Proving Temple's hypothesis for ¹Σ⁺, ³Σ⁺ and ³Π in NeC¹⁴⁺ at R = 0.25 bohr

Two electrons move in the continuum around fixed nuclei: Ne and C are a distance R apart, where R = 0.25. In atomic units Ĥ = h₁ + h₂ + 1/r₁₂, with h = −∇²/2 − 10/r_Ne − 6/r_C. Energies omit the nuclear repulsion, 60/0.25 = 240. The point group is C∞v, of whose rotations about the z axis only multiples of 45° are used to sort the states. In each of the sectors ¹Σ⁺ (totally symmetric), ³Σ⁺ and ³Π (transforming like x), the levels are E₀ ≤ E₁ ≤ …, with each multiplet counted once. How much repulsion must a bound on E₁ keep for Temple's inequality to bound E₀?

Bounds are rounded outwards (lower ones and ρ down, upper ones up). Gaps and widths come from the printed numbers, and the gaps are rounded up.

For a normalized ψ of K symmetrized correlated Gaussians, λ = ⟨Ĥ⟩ is an upper bound and r = (Ĥ − λ)ψ is the residual. If λ < ρ ≤ E₁, then (Ĥ − E₀)(Ĥ − ρ) ≥ 0, which gives Temple's E₀ ≥ λ − ‖r‖²/(ρ − λ). Even with half its kinetic energy, h is certified to stay above −128. So with T the electrons' kinetic energy and any s > 0, Ĥ + c ≥ (T + s)/2 for c = 256 + s/2. Dividing the product by Ĥ + c discounts the residual's short wavelengths, and gives the weighted bound E₀ ≥ λ − μ(ρ + c)/(ρ − λ) for a certified μ ≥ 2⟨r|(T + s)⁻¹|r⟩. Both norms are rounded up far enough to cover the rounding of λ.

The states of h below −10.6 are counted by the eigenvalues above 1 of its Birman–Schwinger kernel. Expanding that in 1300 Sturmians, with a bound on the rest, shows that eigenvalue number 15 is at most 0.906, so there are only 14: 6×σ + 3×π + δ. Gaussian orbitals |i⟩ approximate those, and 3×σ + 2×π more, marked °, allow for correlation. Bounds on their residuals prove h ≥ Σ eᵢ|i⟩⟨i| − 10.6(1 − P), where P projects on all 21. These are the main ones used below, with their radius about the centre of charge, their mean inverse distance from each kind of centre (which shows where they sit) and their e:

orbital | √⟨r²⟩ | ⟨1/r_Ne⟩ | ⟨1/r_C⟩ | e
1σ | 0.179 | 9.63 | 4.86 | −75.674
2σ | 0.290 | 4.68 | 6.45 | −40.629
1π | 0.399 | 3.23 | 2.95 | −27.728
3σ | 0.538 | 2.91 | 2.18 | −23.861
4σ | 0.76 | 1.89 | 2.20 | −15.998
5σ | 0.66 | 1.98 | 2.03 | −15.039
2π | 0.69 | 1.82 | 1.85 | −14.482
3π | 0.92 | 1.55 | 1.46 | −12.944
6σ | 1.1 | 1.42 | 1.18 | −11.622
7σ° | 0.51 | 4.90 | 7.56 | −3.777
4π° | 0.49 | 3.38 | 4.17 | −2.736
8σ° | 0.42 | 5.22 | 5.29 | −2.014
5π° | 0.55 | 4.89 | 3.06 | −1.639
9σ° | 0.55 | 8.68 | 3.35 | 1.903

Without repulsion a configuration has its bare energy, the sum of its e. A state with an electron outside P is only known to lie above −75.674 − 10.6 = −86.274, a ceiling on every bound from these orbitals. Bazley's projection restores part of the repulsion: by Cauchy–Schwarz, 1/r₁₂ is at least the operator that is (Q r₁₂ Q)⁻¹ on a set Q of configurations and 0 elsewhere, so that replacement lowers every level. A bound is set either by an eigenvalue of the matrix inside Q or by something left outside. Q starts from the lowest two configurations. Each later step adds the lowest one outside if that holds the bound down, and otherwise the one that gains most at that step. The first few give a certificate: with their bare energies D on a diagonal and a rounded matrix M ≥ Q r₁₂ Q, completing squares in D + M⁻¹ − x leaves as many negative ones as there are eigenvalues below x. That is done with the exact M⁻¹ and shown rounded, without terms under 0.0005, and rounding M and x can leave it a little below the table's row for the same configurations. The conclusions use each table's last row, and not these short certificates. Each table also shows how far below λ the two bounds on E₀ fall with that ρ, rounded up.

¹Σ⁺ has 9·10/2 (σ⊗σ) + 5·6/2 (π⊗π) + 1·2/2 (δ⊗δ) = 61 configurations. With K = 256 (47 s), λ = −145.3312554, ‖r‖² = 38.7, s = 50, c = 281 and μ = 9.39×10⁻⁶.

added to Q | its bare energy | ρ set by | ρ | ρ − λ | Temple gap | weighted gap
nothing |  | 1σ 2σ | −116.31 | 29.0212554 | 1.34 | 0.0000533
(1σ)² | −75.674 − 75.674 = −151.348 | 1σ 2σ | −116.31 | 29.0212554 | 1.34 | 0.0000533
1σ 2σ | −75.674 − 40.629 = −116.303 | Q's matrix | −112.76 | 32.5712554 | 1.19 | 0.0000486
1σ 7σ° | −75.674 − 3.777 = −79.451 | Q's matrix | −112.63 | 32.7012554 | 1.19 | 0.0000484
1σ 4σ | −75.674 − 15.998 = −91.672 | Q's matrix | −112.38 | 32.9512554 | 1.18 | 0.0000481
1σ 8σ° | −75.674 − 2.014 = −77.688 | Q's matrix | −112.34 | 32.9912554 | 1.18 | 0.0000481
1σ 5σ | −75.674 − 15.039 = −90.713 | Q's matrix | −112.31 | 33.0212554 | 1.18 | 0.0000480
all 61 |  | Q's matrix | −111.98 | 33.3512554 | 1.17 | 0.0000476

Dropping the repulsion already gives ρ > λ. For the first three, with x = −112.638:

rows of M | rows of M⁻¹, to four decimals | diagonal of D + M⁻¹ − x
0.220  −0.036  −0.005 | 4.6488  0.6120  0.1421 | −34.0612
−0.036  0.289  −0.067 | 0.6120  3.6639  0.5499 | −0.0011
−0.005  −0.067  0.452 | 0.1421  0.5499  2.2955 | 35.4825

The quadratic form is about 35.482(v₃ + 0.004v₁ + 0.015v₂)² − 34.062(v₁ − 0.018v₂)² + 0.0013v₂². Outside Q nothing is below 1σ 3σ at −99.535, so E₁ ≥ −112.638, against the table's −112.63.

³Σ⁺ has 9·8/2 (σ⊗σ) + 5·4/2 (π⊗π) = 46 configurations. With K = 256 (44 s), λ = −113.112735, ‖r‖² = 39.8, s = 50, c = 281 and μ = 5.87×10⁻⁵.

added to Q | its bare energy | ρ set by | ρ | ρ − λ | Temple gap | weighted gap
nothing |  | 1σ 3σ | −99.54 | 13.572735 | 2.94 | 0.000785
1σ 2σ | −75.674 − 40.629 = −116.303 | 1σ 3σ | −99.54 | 13.572735 | 2.94 | 0.000785
1σ 3σ | −75.674 − 23.861 = −99.535 | Q's matrix | −97.61 | 15.502735 | 2.57 | 0.000695
1σ 6σ | −75.674 − 11.622 = −87.296 | Q's matrix | −97.55 | 15.562735 | 2.56 | 0.000692
1σ 9σ° | −75.674 + 1.903 = −73.771 | Q's matrix | −97.43 | 15.682735 | 2.54 | 0.000688
1π 5π° | −27.728 − 1.639 = −29.367 | Q's matrix | −97.42 | 15.692735 | 2.54 | 0.000687
1π 3π | −27.728 − 12.944 = −40.672 | Q's matrix | −97.41 | 15.702735 | 2.54 | 0.000687
all 46 |  | Q's matrix | −97.35 | 15.762735 | 2.53 | 0.000684

Dropping the repulsion already gives ρ > λ. For the first three, with x = −97.548:

rows of M | rows of M⁻¹, to four decimals | diagonal of D + M⁻¹ − x
0.362  −0.016  −0.004 | 2.7667  0.0911  0.0230 | −15.9883
−0.016  0.521  −0.139 | 0.0911  1.9939  0.2689 | 0.0069
−0.004  −0.139  1.032 | 0.0230  0.2689  1.0053 | 11.2573

The quadratic form is about −15.988(v₁ − 0.006v₂ − 0.001v₃)² + 11.257(v₃ + 0.024v₂)² + 0.0010v₂². Outside Q nothing is below 1σ 4σ at −91.672, so E₁ ≥ −97.548.

³Π has 9·5 (σ⊗π) + 5·1 (π⊗δ) = 50 configurations. With K = 256 (62 s), λ = −100.61799, ‖r‖² = 41.2, s = 50, c = 281 and μ = 0.000119. This ψ also reaches ³Φ, which Bazley's bound puts above −86.274.

added to Q | its bare energy | ρ set by | ρ | ρ − λ | Temple gap | weighted gap
nothing |  | 1σ 2π | −90.16 | 10.45799 | 3.94 | 0.00218
1σ 1π | −75.674 − 27.728 = −103.402 | 1σ 2π | −90.16 | 10.45799 | 3.94 | 0.00218
1σ 2π | −75.674 − 14.482 = −90.156 | Q's matrix | −88.66 | 11.95799 | 3.45 | 0.00192
1σ 4π° | −75.674 − 2.736 = −78.410 | 1σ 3π | −88.62 | 11.99799 | 3.44 | 0.00191
1σ 3π | −75.674 − 12.944 = −88.618 | Q's matrix | −88.54 | 12.07799 | 3.42 | 0.00190
1σ 5π° | −75.674 − 1.639 = −77.313 | Q's matrix | −88.52 | 12.09799 | 3.41 | 0.00190
1π 4σ | −27.728 − 15.998 = −43.726 | Q's matrix | −88.51 | 12.10799 | 3.41 | 0.00190
all 50 |  | Q's matrix | −88.49 | 12.12799 | 3.40 | 0.00189

Dropping the repulsion already gives ρ > λ. For the first three, with x = −88.538:

rows of M | rows of M⁻¹, to four decimals | diagonal of D + M⁻¹ − x
0.420  −0.024  0.012 | 2.3864  0.0769  −0.0364 | −12.4776
−0.024  0.668  −0.163 | 0.0769  1.6471  0.6040 | 0.0291
0.012  −0.163  0.443 | −0.0364  0.6040  2.4806 | 12.6086

The quadratic form is about 12.609(v₃ − 0.003v₁ + 0.048v₂)² − 12.478(v₁ − 0.006v₂)² + 0.0007v₂². Outside Q nothing is below 1σ 3π at −88.618, so E₁ ≥ −88.618.

Below, E₀ is enclosed by λ and the smallest gap. Separate Ritz calculations bound E₁ from above. The width of E₀'s enclosure is given relative to the ionization energy (the ion's ground energy, from a separate trial function, less this level's upper bound: −75.669 + 145.331 = 69.662 for ¹Σ⁺, −75.669 + 113.112 = 37.443 for ³Σ⁺, −75.669 + 100.617 = 24.948 for ³Π).

sector | leading configurations of E₀ → E₁ (uncertified) | E₀ | width | E₁ | E₁ − E₀
¹Σ⁺ | (1σ)² (over 99%) → 1σ 2σ (over 99%) | [−145.3313030, −145.3312554] | 0.000068% | [−111.98, −111.575] | [33.351, 33.757]
³Σ⁺ | 1σ 2σ (over 99%) → 1σ 3σ (over 99%) | [−113.113419, −113.112735] | 0.0018% | [−97.35, −97.303] | [15.762, 15.811]
³Π | 1σ 1π (over 99%) → 1σ 2π (over 99%) | [−100.61988, −100.61799] | 0.0076% | [−88.49, −88.380] | [12.127, 12.240]

The second Ritz value of ψ's Gaussians, −111.556 in ¹Σ⁺, −97.287 in ³Σ⁺ and −88.023 in ³Π, is above E₁ and would be a false ρ. The lowest triplet is ³Σ⁺, as the same methods give ³Π ≥ −100.61988, ³Δ ≥ −87.909 and at least −86.274 in every other sector.